Order of two Bloch levels at S in an orthorhombic lattice with space group Pccm

A particle in the infinite continuum has H = −∇² + V, with

V = 0.8 C₁ + 0.8 C₂ + 0.6 C₃
C₁ = cos x
C₂ = cos y
C₃ = sin x sin y cos z

The coordinates are the phases bᵢ·r of the cell's reciprocal basis, so ∇² = ∂x² + 1.5∂y² + 2∂z², with energies in units of ħ²b₁²/2m. Reciprocal vectors G = (h, j, l) have integer entries, and |G|² = h² + 1.5j² + 2l².

At Bloch vector k = (1/2, 1/2, 0), sector A is even under (x, y, z) → (x, y, −z), and odd under (−x, y, z + π) and (x, −y, −z + π). Sector B is even under (−x, y, z + π), (x, −y, z + π) and (x, y, −z). Bound their lowest levels, E_A and E_B, and Δ = E_B − E_A.

Bounds are rounded outwards (lower ones down, upper ones up), and each term in a sum's upper bound is rounded up. Percentages, and bounds on Δ for this V, come from the printed numbers.

Term by term V ≥ −(0.8×1 + 0.8×1 + 0.6×1) = −2.2, and subdividing the cell proves V ≥ v = −1.61.

Sector A has symmetrized waves of kinetic energy 0.625, 2.625, 2.625, …, of which seven are needed.

function | kinetic energy t | mean square
f₁ = sin(x/2) sin(y/2) | 0.625 | 1/4
f₂ = sin(3x/2) sin(y/2) | 2.625 | 1/4
f₃ = cos(x/2) cos(y/2) cos z | 2.625 | 1/8
f₄ = sin(x/2) sin(3y/2) | 3.625 | 1/4
f₅ = cos(3x/2) cos(y/2) cos z | 4.625 | 1/8
f₆ = cos(x/2) cos(3y/2) cos z | 5.625 | 1/8
f₇ = cos(3x/2) cos(3y/2) cos z | 7.625 | 1/8

C₁f₁ = −(1/2) f₁ + (1/2) f₂
C₂f₁ = −(1/2) f₁ + (1/2) f₄
C₃f₁ = (1/4) f₃ − (1/4) f₅ − (1/4) f₆ + (1/4) f₇
Vf₁ = −0.8 f₁ + 0.4 f₂ + 0.15 f₃ + 0.4 f₄ − 0.15 f₅ − 0.15 f₆ + 0.15 f₇

So f₁ has energy θ = 0.625 − 0.8 = −0.175, and squared couplings (after normalization) w₂ = 0.4² = 0.16, w₃ = 0.15²/2 = 0.01125, w₄ = 0.4² = 0.16, w₅ = 0.15²/2 = 0.01125, w₆ = 0.15²/2 = 0.01125 and w₇ = 0.15²/2 = 0.01125. W = V − v is nonnegative with mean 0.81 in f₁, so Cauchy–Schwarz gives W ≥ |Wf₁⟩⟨Wf₁|/⟨f₁, Wf₁⟩ (Aronszajn). This rank-one term lifts the lowest level of −∇² + v from −0.985 to at least E, for any E between that and the next level, 1.015, at which Σ w/(t + v − E) ≤ 0.81²/(E + 0.985) − 0.81. At E = −0.34 the left side is 0.17125/1.355 + 0.16/2.355 + 0.01125/3.355 + 0.01125/4.355 + 0.01125/6.355 ≤ 0.127 + 0.068 + 0.004 + 0.003 + 0.002 = 0.204 and the right is at least 0.207, so E_A ≥ −0.34. V averages −0.4 in f₂, so f₁ + u f₂ has energy (−0.175 + 0.8 u + 2.225 u²)/(1 + u²), and u = −0.16 gives E_A ≤ −0.23.

Sector B starts at t = 0.625, 2.625, 2.625, …, of which seven are needed.

function | t | mean square
g₁ = cos(x/2) cos(y/2) | 0.625 | 1/4
g₂ = cos(3x/2) cos(y/2) | 2.625 | 1/4
g₃ = sin(x/2) sin(y/2) cos z | 2.625 | 1/8
g₄ = cos(x/2) cos(3y/2) | 3.625 | 1/4
g₅ = sin(3x/2) sin(y/2) cos z | 4.625 | 1/8
g₆ = sin(x/2) sin(3y/2) cos z | 5.625 | 1/8
g₇ = sin(3x/2) sin(3y/2) cos z | 7.625 | 1/8

C₁g₁ = (1/2) g₁ + (1/2) g₂
C₂g₁ = (1/2) g₁ + (1/2) g₄
C₃g₁ = (1/4) g₃ + (1/4) g₅ + (1/4) g₆ + (1/4) g₇
Vg₁ = 0.8 g₁ + 0.4 g₂ + 0.15 g₃ + 0.4 g₄ + 0.15 g₅ + 0.15 g₆ + 0.15 g₇

Here θ = 0.625 + 0.8 = 1.425, and w₂ = 0.4² = 0.16, w₃ = 0.15²/2 = 0.01125, w₄ = 0.4² = 0.16, w₅ = 0.15²/2 = 0.01125, w₆ = 0.15²/2 = 0.01125 and w₇ = 0.15²/2 = 0.01125. Now W has mean 2.41, and E = 0.78 lies between −0.985 and 1.015. The sum is 0.17125/0.235 + 0.16/1.235 + 0.01125/2.235 + 0.01125/3.235 + 0.01125/5.235 ≤ 0.729 + 0.130 + 0.006 + 0.004 + 0.003 = 0.872, against 2.41²/1.765 − 2.41 ≥ 0.88, so E_B ≥ 0.78. V averages 0.4 in g₂, so g₁ + u g₂ has energy (1.425 + 0.8 u + 3.025 u²)/(1 + u²), and u = −0.24 gives E_B ≤ 1.34.

So far 1.01 ≤ Δ ≤ 1.68, which already puts A lower. Now let P project on a sector's n functions of least kinetic energy, listed above or not. Ritz's upper bound ignores the rest. Schur's lower bound keeps the couplings to them, but lowers V to −1.61 among them. Aronszajn's lowers W = V + 1.61 ≥ 0 to WP(PWP)⁻¹PW, and also bounds the second level, which Temple's inequality needs.

sector | n | Ritz (upper) | Schur | Aronszajn | Temple | (upper − best lower)/splitting | time
A | 1 | −0.17 | −0.38 | −0.34 | −0.49 | 11% | 5 ms
A | 3 | −0.242 | −0.318 | −0.310 | −0.326 | 4.5% | 5 ms
A | 7 | −0.2913 | −0.2947 | −0.2945 | −0.2998 | 0.21% | 5 ms
A | 18 | −0.293976 | −0.294008 | −0.294008 | −0.294135 | 0.0021% | 6 ms
B | 1 | 1.43 | 0.71 | 0.78 | no bound | 43% | 4 ms
B | 3 | 1.30 | 1.11 | 1.12 | 0.78 | 12% | 4 ms
B | 7 | 1.2339 | 1.2286 | 1.2289 | 1.1837 | 0.33% | 5 ms
B | 18 | 1.230200 | 1.230115 | 1.230117 | 1.228349 | 0.0054% | 5 ms
B | 41 | 1.23012553 | 1.23012541 | 1.23012541 | 1.23012101 | 7.9×10⁻⁶% | 9 ms

Hence 1.52410141 ≤ Δ ≤ 1.52413353, and A is lower. Among all the levels at this k (uncertified), E_A is band 1 and E_B is band 4.

First-order perturbation theory gives Δ = 1.6. Second order gives −0.175 − 0.17125/2 − 0.16/3 − 0.01125/4 − 0.01125/5 − 0.01125/7 ≈ −0.3206 for A, which is provably too low, by about 1.7% of |Δ|. For B it gives 1.425 − 0.17125/2 − 0.16/3 − 0.01125/4 − 0.01125/5 − 0.01125/7 ≈ 1.2794, which is provably too high, by about 3.2% of |Δ|.

By Hellmann–Feynman, ⟨C⟩ is a level's slope in that term's amplitude. The means in the converged states are uncertified, and the last column is proved.

term | mean in f₁ | in state A | in g₁ | in state B | Δ without the term
C₁ | −1/2 | −0.65 | 1/2 | 0.19 | [0.777, 0.778]
C₂ | −1/2 | −0.61 | 1/2 | 0.28 | [0.759, 0.760]
C₃ | 0 | −0.02 | 0 | −0.12 | [1.55, 1.56]